Mean-field theory and entanglement in the XY model on a star with four arms

Each site has a spin ½ with Pauli matrices X, Y, Z, and a string is a product of these. Is the lowest energy of a product of single-site states also a lower bound on the lowest eigenvalue E₀?
  (a) H = X₁X₂ + X₁X₃ + 3X₁X₄ + X₁X₅ + 2Y₁Y₂ + 2Y₁Y₃ + 2Y₁Y₄ + 2Y₁Y₅
  (b) H = −2X₁X₂ + 2X₁X₃ − 2X₁X₄ − 2X₁X₅ + Y₁Y₂ − 3Y₁Y₃ − 3Y₁Y₄ + Y₁Y₅

Bounds are rounded outwards (lower ones down, upper ones up). Percentages come from the rounded numbers as printed.

(a) Such a product, with Bloch vectors (xᵢ, yᵢ, zᵢ), has the energy E = x₁x₂ + x₁x₃ + 3x₁x₄ + x₁x₅ + 2y₁y₂ + 2y₁y₃ + 2y₁y₄ + 2y₁y₅. Each vector has length at most 1, so with one Lagrange multiplier for each site,
  L = 8(x₁² + y₁²) + 2(x₂² + y₂²) + 2(x₃² + y₃²) + 2(x₄² + y₄²) + 2(x₅² + y₅²) ≤ 16,
and completing the squares gives
  2E + L = 2(y₁ + y₂)² + 2(y₁ + y₃)² + 2(y₁ + y₄)² + 2(y₁ + y₅)² + (1/2)(x₁ + 2x₂)² + (1/2)(x₁ + 2x₃)² + (1/2)(3x₁ + 2x₄)² + (1/2)(x₁ + 2x₅)² + 2x₁².
So every product of single-site states, and every mixture of them, has E ≥ −8.

Now allow entanglement, and start from the uniform mixture with Y₁Y₂ = Y₁Y₃ = Y₁Y₄ = Y₁Y₅ = −1. With c = cos θ and s = sin θ, U = exp(iθG/2) has U†PU = cP + i·sPG if P anticommutes with G. Apply U in turn for
  G = Z₁Y₃X₄, c₁ = 15/17, s₁ = 8/17
  G = Z₁X₃Y₄, c₂ = 40/41, s₂ = 9/41
  G = Z₁X₂Y₄, c₃ = 40/41, s₃ = 9/41
Only products of the fixed strings have nonzero means in the starting state, so ⟨X₁X₂⟩ = −c₂s₃ = −360/1681, ⟨X₁X₃⟩ = −s₂c₃ = −360/1681, ⟨X₁X₄⟩ = −s₁ = −8/17, ⟨X₁X₅⟩ = 0, ⟨Y₁Y₂⟩ = −c₁c₂ = −600/697, ⟨Y₁Y₃⟩ = −c₁c₃ = −600/697, ⟨Y₁Y₄⟩ = −c₂c₃ = −1600/1681, ⟨Y₁Y₅⟩ = −c₁c₂c₃ = −24000/28577. This gives ⟨H⟩ = −360/1681 − 360/1681 + 3·(−8/17) + 2·(−600/697) + 2·(−600/697) + 2·(−1600/1681) + 2·(−24000/28577) ≤ −8.8667. That is 11% deeper than the bound on products. So mean-field theory gives no lower bound, and every ground state is entangled.

On any set of mutually anticommuting strings P, Σ⟨P⟩² ≤ 1, because the operator Σ⟨P⟩P has the mean Σ⟨P⟩² and squares to that same number. These inequalities can be added with weights. The weighted sets
  2 × {X₁X₃, Y₁Y₂}
  1 × {X₁X₂, Y₁Y₃}
  1 × {X₁X₄, Y₁Y₂}
  2 × {X₁X₄, Y₁Y₃}
  1 × {X₁X₂, Y₁Y₄}
  2 × {X₁X₅, Y₁Y₄}
  3 × {X₁X₄, Y₁Y₅}
add up to 2⟨X₁X₂⟩² + 2⟨X₁X₃⟩² + 6⟨X₁X₄⟩² + 2⟨X₁X₅⟩² + 3⟨Y₁Y₂⟩² + 3⟨Y₁Y₃⟩² + 3⟨Y₁Y₄⟩² + 3⟨Y₁Y₅⟩² ≤ 12. By Cauchy–Schwarz, with each squared coupling divided by its coefficient in that sum,
  ⟨H⟩² ≤ 12·(1/2 + 1/2 + 9/6 + 1/2 + 4/3 + 4/3 + 4/3 + 4/3) = 100,
so all states have ⟨H⟩ ≥ −10.

Hence −10 ≤ E₀ ≤ −8.8667, a gap of 13% of the trial energy's depth below the spectrum's mean (at 0). Numerically (uncertified) E₀ ≈ −9.0438, so the lower bound has 84% of the slack.

(b) Here E = −2x₁x₂ + 2x₁x₃ − 2x₁x₄ − 2x₁x₅ + y₁y₂ − 3y₁y₃ − 3y₁y₄ + y₁y₅. With
  L = (17/2)(x₁² + y₁²) + 2(x₂² + y₂²) + 3(x₃² + y₃²) + 3(x₄² + y₄²) + 2(x₅² + y₅²) ≤ 37/2,
we have
  2E + L = 2(−x₁ + x₂)² + 2(−x₁ + x₅)² + 3(−y₁ + y₃)² + 3(−y₁ + y₄)² + (1/2)(y₁ + 2y₂)² + (1/2)(2y₁ + y₅)² + (3/2)y₅² + (1/3)(2x₁ + 3x₃)² + (1/3)(−2x₁ + 3x₄)² + (11/6)x₁².
So every product of single-site states has E ≥ −37/4 = −9.25.

Now allow entanglement, and take these blocks side by side (unnormalized, with Z = 1 on ↑):
  6|↑↑↑⟩ + 7|↑↑↓⟩ − 2|↑↓↑⟩ − 6|↑↓↓⟩ + 6|↓↑↑⟩ + 2|↓↑↓⟩ − 7|↓↓↑⟩ − 6|↓↓↓⟩ on sites 1, 3 and 4, with ⟨X₁⟩ = 4/5, ⟨Y₁⟩ = 0, ⟨X₁X₃⟩ = −108/125, ⟨X₁X₄⟩ = 108/125, ⟨Y₁Y₃⟩ = ⟨Y₁Y₄⟩ = 12/25
  |↑⟩ + |↓⟩ on site 2, with ⟨X₂⟩ = 1, ⟨Y₂⟩ = 0
  |↑⟩ + |↓⟩ on site 5, with ⟨X₅⟩ = 1, ⟨Y₅⟩ = 0
A term's mean is the product of its parts' means in the blocks. This gives ⟨H⟩ = −2·(4/5) + 2·(−108/125) − 2·(108/125) − 2·(4/5) − 3·(12/25) − 3·(12/25) = −9.536. That is 3.1% deeper than the bound on products, so the ground state is entangled.

The weighted sets
  1 × {X₁X₃, Y₁Y₂}
  2 × {X₁X₂, Y₁Y₃}
  1 × {X₁X₄, Y₁Y₃}
  1 × {X₁X₃, Y₁Y₄}
  2 × {X₁X₅, Y₁Y₄}
  1 × {X₁X₄, Y₁Y₅}
add up to 2⟨X₁X₂⟩² + 2⟨X₁X₃⟩² + 2⟨X₁X₄⟩² + 2⟨X₁X₅⟩² + ⟨Y₁Y₂⟩² + 3⟨Y₁Y₃⟩² + 3⟨Y₁Y₄⟩² + ⟨Y₁Y₅⟩² ≤ 8. By Cauchy–Schwarz,
  ⟨H⟩² ≤ 8·(4/2 + 4/2 + 4/2 + 4/2 + 1 + 9/3 + 9/3 + 1) = 128,
so all states have ⟨H⟩ ≥ −8√2 ≥ −11.3138.

Hence −11.3138 ≤ E₀ ≤ −9.536, a gap of 19% of the trial energy's depth below the spectrum's mean (at 0). Numerically E₀ ≈ −9.9554, so the lower bound has 76% of the slack.